Nucleation of superconductivity at a surface in a reversing magnetic field

The linearized Ginzburg–Landau operator H = −∂²/∂x² + (−i∂/∂y − A(x))² + V(x) acts in the continuum half-plane, with ∂ψ/∂x = 0 at x = 0. The field B = A′ is −2 for 0 < x < 0.5 and 1 for x > 0.5, and A(0) = 0. V is 0.5 for 0 < x < 0.5, and otherwise 0. Enclose E, the bottom of the spectrum.

Bounds are rounded outwards (lower ones down, upper ones up), and the least values of G and the parabolas' minima are rounded down. Gaps come from the printed numbers.

Here A = −2x and x − 1.5 in turn. For ψ = e^(iky)f(x), the potential for f is (A − k)² + V, with lowest level E(k).

From above, take f = 12 − x − x² on 0 < x < 3, and 0 elsewhere.
x | ∫f² | ∫f′² | ∫Af² | ∫A²f²
0 to 0.5 | 16339/240 | 7/6 | −31979/960 | 73753/3360
0.5 to 3 | 6625/48 | 335/6 | −14875/384 | 32125/672
The best k is ⟨A⟩ ≈ −0.34958, with energy 0.27656 + 0.33845 − 0.12221 + 0.16516 (the last from V), so E ≤ 0.658.

At k = −0.3, for any continuous F, expanding ∫(f′ + Ff)² ≥ 0 bounds E(k) by the least of G = F′ − F² + (A + 0.3)² + V.
x | F | G | least
0 to 0.25 | 0 | 0.59 − 1.2x + 4x² | 0.500
0.25 to 0.5 | 0.01 − 0.04x | 0.5499 − 1.1992x + 3.9984x² | 0.500
0.5 to 0.75 | −0.17 + 0.32x | 1.7311 − 2.2912x + 0.8976x² | 0.517
0.75 to 1 | −0.32 + 0.52x | 1.8576 − 2.0672x + 0.7296x² | 0.520
1 to 1.25 | −0.44 + 0.64x | 1.8864 − 1.8368x + 0.5904x² | 0.512
1.25 to 1.5 | −0.54 + 0.72x | 1.8684 − 1.6224x + 0.4816x² | 0.518
1.5 to 1.75 | −0.54 + 0.72x | 1.8684 − 1.6224x + 0.4816x² | 0.502
1.75 to 2 | −0.54 + 0.72x | 1.8684 − 1.6224x + 0.4816x² | 0.504
2 to 2.25 | −0.46 + 0.68x | 1.9084 − 1.7744x + 0.5376x² | 0.510
2.25 to 2.5 | −0.19 + 0.56x | 1.9639 − 2.1872x + 0.6864x² | 0.517
above 2.5 | −1.29 + x | 0.7759 + 0.18x | 1.225
The boundary term has the right sign, as F(0) = 0 ≥ 0, so E(−0.3) ≥ 0.500, against an uncertified estimate of 0.602.

Outside −3.5 ≤ k ≤ 2.5, |A − k| ≥ 2.5 for 0 ≤ x ≤ 0.5. Any zero of A − k then has 2.5 magnetic lengths of uniform field on each side. Cut out with Neumann ends, that oscillator starts above 0.98|B|, and the potential is higher everywhere else, so E(k) ≥ 0.98. In between, E(k) − k² is a minimum of functions linear in k, so it's concave and lies above its chords. Fine step potentials bound E(k) at each node:
k | E(k) ≥ | parabola below E back to the last node (rounded) | its minimum
−3.5 | 9.484 | – | –
−0.7 | 0.697 | k² + 1.0618k + 0.9503 | 0.697 at −0.7
−0.4 | 0.603 | k² + 0.7867k + 0.7577 | 0.603 at −0.4
−0.3 | 0.601 | k² + 0.6800k + 0.7150 | 0.599 at −0.34
0 | 0.667 | k² + 0.5200k + 0.6670 | 0.599 at −0.26
0.5 | 0.878 | k² − 0.0780k + 0.6670 | 0.665 at 0.04
1.2 | 0.993 | k² − 1.5357k + 1.3959 | 0.806 at 0.77
1.8 | 0.999 | k² − 2.9900k + 3.1410 | 0.905 at 1.50
2.5 | 0.999 | k² − 4.3000k + 5.4990 | 0.876 at 2.15
The weakest stretch, −0.4 to −0.3, gives E ≥ 0.599.

Finite elements at k = −0.338 give E ≤ 0.600582. Adding nodes where the bound is weakest, with each E(k) bounded to five places:
nodes | weakest k | lower | gap/max abs(B) | seconds
2 | 0.21 | −4.3 | 2.5 | 0.6
4 | −0.49 | 0.42 | 0.090 | 1
7 | 1.85 | 0.573 | 0.014 | 2
11 | −0.33 | 0.60045 | 6.6e-5 | 2
13 | −0.34 | 0.600511 | 3.6e-5 | 3
With 13 nodes, the parabolas stay above the unrounded upper bound outside [−0.35, −0.3], so any minimizing k lies there.

At k = −0.338, ⟨x⟩ ≈ 0.94, ⟨(A − k)²⟩ ≈ 0.228 and E″ ≈ 1.3, and the regions hold 0.2918 and 0.7082 of the state (uncertified). The band dips at least 0.399 below the bulk Landau level 1.